Density-matrix bounds for borylphosphaethyne (H₂BCP) as the orbital space grows

The model geometry is planar C2v, with these bond lengths in Å: C–P 1.56; B–C 1.51; each B–H 1.20. Angles: P–C–B 180°, H1–B–C 120°. H(M) is the Coulomb Hamiltonian of 10 electrons in the 5 highest filled orbitals of restricted Hartree–Fock/cc-pVDZ and the first M − 5 of their MP2 natural virtual orbitals, with 9 inner orbitals (7 a₁, 1 b₁, 1 b₂) kept full. This finite model is defined by its integrals in double precision, and its lower bounds say nothing about the continuum.

Orbitals (C2v labels; main atomic weights; outer means beyond the valence shells):
1 (a₁): σ(B–C, B–H); H 1s 31%, B 2p 27%, P 3s 14%
2 (b₂): σ(B–H); B 2p 49%, H 1s 41%
3 (a₁): σ(C–P, B–C); P 3p 41%, P 3s 23%, C 2p 20%
4 (b₁): π(C–P); C 2p 54%, P 3p 38%
5 (b₂): in-plane π(C–P); P 3p 56%, C 2p 34%
6 (b₂): in-plane π*(C–P); C 2p 54%, P 3p 42%
7 (b₁): π*(C–P); P 3p 61%, C 2p 37%
8 (a₁): σ*(C–P); P 3p 40%, C 2s 17%, C 2p 16%, non-valence 14%
9 (b₂): σ*(B–H); H 1s 36%, B 2p 35%, non-valence 28%
10 (b₁): partly outer
11 (a₁): σ*(B–C); B 2p 49%, C 2s 15%, non-valence 12%

E(M) is its lowest singlet eigenvalue, in millihartree (mEh) from the Hartree–Fock determinant Φ, at −404.3968 hartree. How tight are the lower bounds at M = 6, 7, 8, 9, 10 and 11, and does a bound for one space hold in the next?

Energy bounds are rounded outwards (lower ones down, upper ones up), and the tabulated MP2, CCSD and CCSD(T) energies towards E. The gaps and percentages that follow come from the printed numbers, and are rounded up where marked ≤.

⟨H⟩ is linear in the one- and two-electron density matrices (the moments), so its minimum under conditions that every state obeys is a lower bound, here certified in interval arithmetic. The minimizing moments are called the optimum. With annihilators a, occupations n = a†a and their total N, ⟨B†B⟩ ≥ 0 for any linear combination B of monomials aa (D), a†a† (Q) or a†a (G). For aaa (T1) or a†aa (T2), the three-electron terms cancel in ⟨B†B + BB†⟩ ≥ 0. The moments are spin-invariant, and obey the sum rules ⟨X(N − 10)⟩ = ⟨XS_z⟩ = 0 for X = 1 or a†a.

The MP2 occupations of orbitals 6 to 11 are 0.063, 0.060, 0.021, 0.011, 0.010, 0.0093. Full CI gives the trial states Ψ, which are numerically exact.
M | determinants | totally symmetric singlet functions | distinct moments | E ≤
6 | C(6,5)² = 36 | 10 | 135 | −23.9558
7 | C(7,5)² = 441 | 60 | 209 | −65.039
8 | C(8,5)² = 3,136 | 326 | 337 | −83.431
9 | C(9,5)² = 15,876 | 1,408 | 534 | −90.212
10 | C(10,5)² = 63,504 | 4,984 | 755 | −97.211
11 | C(11,5)² = 213,444 | 15,512 | 1,081 | −107.050

Lower bounds, each with its gap over the correlation energy −E(M) and its seconds:
M | DQ | DQG | DQG+T1 | DQG+T1+T2
6 | −23.9559 (≤ 0.00042%, 0.02) | −23.9559 (≤ 0.00042%, 0.04) | −23.9559 (≤ 0.00042%, 0.06) | −23.9559 (≤ 0.00042%, 0.2)
7 | −229.6 (253%, 0.03) | −68.03 (4.6%, 0.06) | −67.05 (3.1%, 0.1) | −65.707 (1.0%, 0.6)
8 | −472 (466%, 0.05) | −89.50 (7.3%, 0.1) | −86.33 (3.5%, 0.2) | −84.038 (0.73%, 1.4)
9 | −559 (520%, 0.09) | −100.72 (12%, 0.2) | −95.60 (6.0%, 0.4) | −90.916 (0.78%, 3.8)
10 | −946 (873%, 0.2) | −113.96 (17%, 0.3) | −105.50 (8.5%, 0.9) | −98.122 (0.94%, 8.0)
11 | −1404 (1212%, 0.4) | −129.2 (21%, 0.7) | −118.35 (11%, 1.9) | −108.141 (1.0%, 19)
At M = 6 there are only two holes, for which Q is exact.

At M = 7 (moments are uncertified), the DQG optimum violates T1, for example on orbitals 3 [σ(C–P, B–C)], 4 [π(C–P)] and 7 [π*(C–P)]. Take B₁ = a₄↓a₄↑a₃↑ and B₂ = a₇↓a₇↑a₃↑ (braces are anticommutators).
rounded mean of | Ψ | DQG
{B₁†, B₁} = n₃↑n₄↑n₄↓ + (1−n₃↑)(1−n₄↑)(1−n₄↓) = 1 − n₃↑ − n₄↑ − n₄↓ + n₃↑n₄↑ + n₃↑n₄↓ + n₄↑n₄↓ | 0.9438 | 0.9427
{B₂†, B₂} = n₃↑n₇↑n₇↓ + (1−n₃↑)(1−n₇↑)(1−n₇↓) | 0.0256 | 0.0240
{B₁†, B₂} = [n₃↑ + (1−n₃↑)]a†₄↑a†₄↓a₇↓a₇↑ = a†₄↑a†₄↓a₇↓a₇↑ | −0.1442 | −0.1538
In the last column the cross term's size exceeds the Cauchy–Schwarz limit √(0.9427×0.0240) = 0.1504. For B = B₁ + 6B₂, ⟨B†B + BB†⟩ = 0.9427 + 36×0.0240 − 12×0.1538 = −0.0389, against 0.1350 in Ψ. Alone, this 2×2 block gains next to nothing.

At M = 7, the DQG optimum violates T2, for example on orbitals 4 [π(C–P)], 6 [in-plane π*(C–P)] and 7 [π*(C–P)]. Take B₁ = a†₆↓a₇↑a₄↓ and B₂ = a†₆↑a₇↑a₄↑.
rounded mean of | Ψ | DQG
{B₁†, B₁} = n₄↓(1−n₆↓)n₇↑ + (1−n₄↓)n₆↓(1−n₇↑) = n₆↓ − n₄↓n₆↓ + n₄↓n₇↑ − n₆↓n₇↑ | 0.0115 | 0.0064
{B₂†, B₂} = n₄↑(1−n₆↑)n₇↑ + (1−n₄↑)n₆↑(1−n₇↑) | 0.0057 | 0.0026
{B₁†, B₂} = −[n₇↑ + (1−n₇↑)]a†₄↓a†₆↑a₆↓a₄↑ = −a†₄↓a†₆↑a₆↓a₄↑ | −0.0041 | −0.0059
In the last column the cross term's size exceeds the Cauchy–Schwarz limit √(0.0064×0.0026) = 0.0041. For B = B₁ + B₂, ⟨B†B + BB†⟩ = 0.0064 + 0.0026 − 2×0.0059 = −0.0028, against 0.0090 in Ψ. Alone, this 2×2 block gives E ≥ −68.00, closing 1.0% of the gap.

At M = 8, the DQG optimum violates T1, for example on orbitals 3 [σ(C–P, B–C)], 4 [π(C–P)] and 7 [π*(C–P)]. Take B₁ = a₇↑a₃↓a₃↑ and B₂ = a₇↑a₄↓a₄↑.
rounded mean of | Ψ | DQG
{B₁†, B₁} = n₃↑n₃↓n₇↑ + (1−n₃↑)(1−n₃↓)(1−n₇↑) = 1 − n₃↑ − n₃↓ − n₇↑ + n₃↑n₃↓ + n₃↑n₇↑ + n₃↓n₇↑ | 0.0371 | 0.0398
{B₂†, B₂} = n₄↑n₄↓n₇↑ + (1−n₄↑)(1−n₄↓)(1−n₇↑) | 0.0033 | −0.0002
{B₁†, B₂} = [n₇↑ + (1−n₇↑)]a†₃↑a†₃↓a₄↓a₄↑ = a†₃↑a†₃↓a₄↓a₄↑ | 0.0065 | 0.0092
The last column's −0.0002 for B₂ is already impossible, and the cross term makes it worse. For B = B₁ − 3B₂, ⟨B†B + BB†⟩ = 0.0398 − 9×0.0002 − 6×0.0092 = −0.0172, against 0.0278 in Ψ. Alone, this 2×2 block gives E ≥ −89.40, closing 1.6% of the gap.

At M = 9, the DQG optimum violates T1, for example on orbitals 3 [σ(C–P, B–C)], 4 [π(C–P)], 7 [π*(C–P)] and 8 [σ*(C–P)]. Take B₁ = a₈↓a₄↑a₃↑ and B₂ = a₇↑a₄↓a₄↑.
rounded mean of | Ψ | DQG
{B₁†, B₁} = n₃↑n₄↑n₈↓ + (1−n₃↑)(1−n₄↑)(1−n₈↓) = 1 − n₃↑ − n₄↑ − n₈↓ + n₃↑n₄↑ + n₃↑n₈↓ + n₄↑n₈↓ | 0.0069 | 0.0076
{B₂†, B₂} = n₄↑n₄↓n₇↑ + (1−n₄↑)(1−n₄↓)(1−n₇↑) | 0.0033 | −0.0001
{B₁†, B₂} = −[n₄↑ + (1−n₄↑)]a†₃↑a†₈↓a₇↑a₄↓ = −a†₃↑a†₈↓a₇↑a₄↓ | −0.0019 | −0.0047
The last column's −0.0001 for B₂ is already impossible, and the cross term makes it worse. For B = B₁ + 2B₂, ⟨B†B + BB†⟩ = 0.0076 − 4×0.0001 − 4×0.0047 = −0.0116, against 0.0125 in Ψ. Alone, this 2×2 block gives E ≥ −100.58, closing 1.3% of the gap.

The best bounds enclose the fall in E at each step. The last two columns name the first trial state that lies below the smaller space's lower bound.
step | at least | at most | undercuts DQG | undercuts DQ
6 → 7 | −23.9559 − (−65.039) = 41.0831 | −23.9558 − (−65.707) = 41.7512 | M = 7 | M = 7
7 → 8 | −65.707 − (−83.431) = 17.724 | −65.039 − (−84.038) = 18.999 | M = 8 | none here
8 → 9 | −84.038 − (−90.212) = 6.174 | −83.431 − (−90.916) = 7.485 | M = 9 | none here
9 → 10 | −90.916 − (−97.211) = 6.295 | −90.212 − (−98.122) = 7.91 | M = 11 | none here
10 → 11 | −98.122 − (−107.050) = 8.928 | −97.211 − (−108.141) = 10.93 | none here | none here
So a bound does not carry over: the best one for M = 6, 7, 8, 9 or 10 is provably false in the next space.

Floating-point approximations, and the side of E(M) on which the bounds put them:
M | MP2 | CCSD | CCSD(T)
6 | −13.4 above | −23.9558 undecided | −23.9558 undecided
7 | −51.0 above | −63.92 above | −64.26 above
8 | −74.4 above | −81.77 above | −82.27 above
9 | −80.7 above | −88.45 above | −89.02 above
10 | −86.8 above | −95.2 above | −95.96 above
11 | −95.6 above | −104.8 above | −105.74 above
With all 42 virtual orbitals, MP2 gives −211.4.